A spin-4 Bose gas with collision energies 3, 9, 7, 0, 3: bounds for all particle numbers

N bosons of spin f = 4 share one spatial mode, so each has 9 states. With n_F the number of pairs of total spin F = 0, 2, 4, 6, 8,
H = 3 n₀ + 9 n₂ + 7 n₄ + 3 n₈.
Bound the ground-state energy E_N for every N, and the energy per pair e = lim 2E_N/N².

After allowing for any numerical error, bounds are rounded outwards (lower ones down, upper ones up), and the certificate's constant and x_F terms down. Gaps and percentages come from the printed numbers.

The energy per pair is linear in the fractions x_F of pairs with each F, and any condensate bounds it from above. In one Zeeman state the x_F are squared Clebsch–Gordan coefficients, and the energies are about 3 for |4⟩, 1.6 for |3⟩, 3.495 for |2⟩, 4.382 for |1⟩ and 3.907 for |0⟩. The lowest has x = (0, 0, 0, 7/15, 8/15). Among all superpositions of two Zeeman states, the following have the two lowest interior minima. The state √p |4⟩ + √(1 − p) |1⟩ has 3 p² + (4386/1001) (1 − p)² + (6/5) p(1 − p), which is at most 2.069 at p = 0.612. The state √p |4⟩ + √(1 − p) |2⟩ has 3 p² + (2499/715) (1 − p)² + (14/5) p(1 − p), which is at most 2.308 at p = 0.567. A search over all 9 amplitudes finds nothing below the best of these, so e ≤ 1.600, with x ≈ (0, 0, 0, 0.467, 0.533).

For k = 1, …, 8, the rank-k multipole's square, N + 2 Σ R_k(F) n_F with the 6j symbol R_k(F) = 9{4 4 F; 4 4 k}, isn't negative. So G_k = Σ R_k(F) x_F ≥ −1/(N − 1), which tends to 0. Minimizing over the x_F under such conditions bounds e from below. Start from e ≥ 0 at x₆ = 1, and each time impose the violated one that gains most. Bounds come from the unrounded minima.
1. G₃ = (−770 x₀ − 167 x₂ + 365 x₄ − 119 x₆ + 196 x₈)/770 is −0.155 there. Imposing G₃ ≥ 0 gives e ≥ 1.133, at x₆ = 28/45 and x₈ = 17/45. In its place, G₂ (which was −0.51) would give 1.018.
2. G₂ = (1540 x₀ + 883 x₂ − 230 x₄ − 791 x₆ + 784 x₈)/1540 is −7/55 there. Imposing G₂ ≥ 0 gives e ≥ 1.456, at x₀ = 2/57, x₆ = 88/171 and x₈ = 77/171.
3. G₇ = (−1430 x₀ + 364 x₂ + 560 x₄ + 76 x₆ + x₈)/1430 is −0.00742 there. Imposing G₇ ≥ 0 gives e ≥ 1.467, at x₀ ≈ 0.027, x₆ ≈ 0.511 and x₈ ≈ 0.462.
All 8 now hold. As Σ x_F = 1,
3 x₀ + 9 x₂ + 7 x₄ + 3 x₈ ≥ 1.4666 + 3.01 G₂ + 1.48 G₇ + 0.0034 x₀ + 5.4308 x₂ + 5.4033 x₄,
so for every N, 1.4666 N(N − 1) − 4.49 N ≤ 2E_N ≤ (8/5) N(N − 1). This certificate is rounded. The unrounded one, which isn't printed, proves the stronger 1.467.

Unrounded, the best condensate has G₁ ≈ 0.45, G₂ ≈ 0.032, G₃ ≈ 0.064, G₄ ≈ 0.22, G₅ ≈ 0.21, G₆ ≈ 0.10, G₇ ≈ 0.025, G₈ ≈ 0.0026. Its excess of 0.1334 over 1.4666 comes from the certificate's terms (multiplier times value in the unrounded state), led by 3.01·0.0318 for G₂ (72%) and 1.48·0.0252 for G₇ (28%).

Any q of the bosons have at least the q-particle ground energy, so that energy per pair also bounds e. It can be taken for the plain H, or after subtracting the best multiples of the G_k.
q | levels | e ≥, plain | e ≥, with G_k | gap | time
2 | 5 | 0.000 | 1.467 | 6.7% | <1 ms
3 | 13 | 0.799 | 1.506 | 4.7% | 50 ms
4 | 33 | 1.066 | 1.506 | 4.7% | 60 ms
6 | 151 | 1.279 | 1.506 | 4.7% | 0.1 s
8 | 526 | 1.371 | 1.506 | 4.7% | 0.3 s
Gaps are shares of 18/5 − 1.600, the gain over the mean pair energy. So 1.506 ≤ e ≤ 1.600, with the lower bound from the row q = 3, whose own certificate isn't printed. With the energy capped at that upper bound, the linear program proves that the optimal condensate has x₀ ≤ 0.037 and a spin per boson, √(20 G₁), of 2.53 to 3.00.

At finite N, the bounds on E_N are:
N | ≥ (same certificate) | ≥ (linear program at this N) | ≤ (diagonalization) | ≤ (condensate)
6 | 8.5 | 11.2 | 19.3 | 24.0
8 | 23.1 | 26.6 | 38.5 | 44.8
9 | 32.5 | 36.5 | 50.5 | 57.6
12 | 69.8 | 74.9 | 96.1 | 105.6
16 | 140.0 | 146.5 | 179.3 | 192.0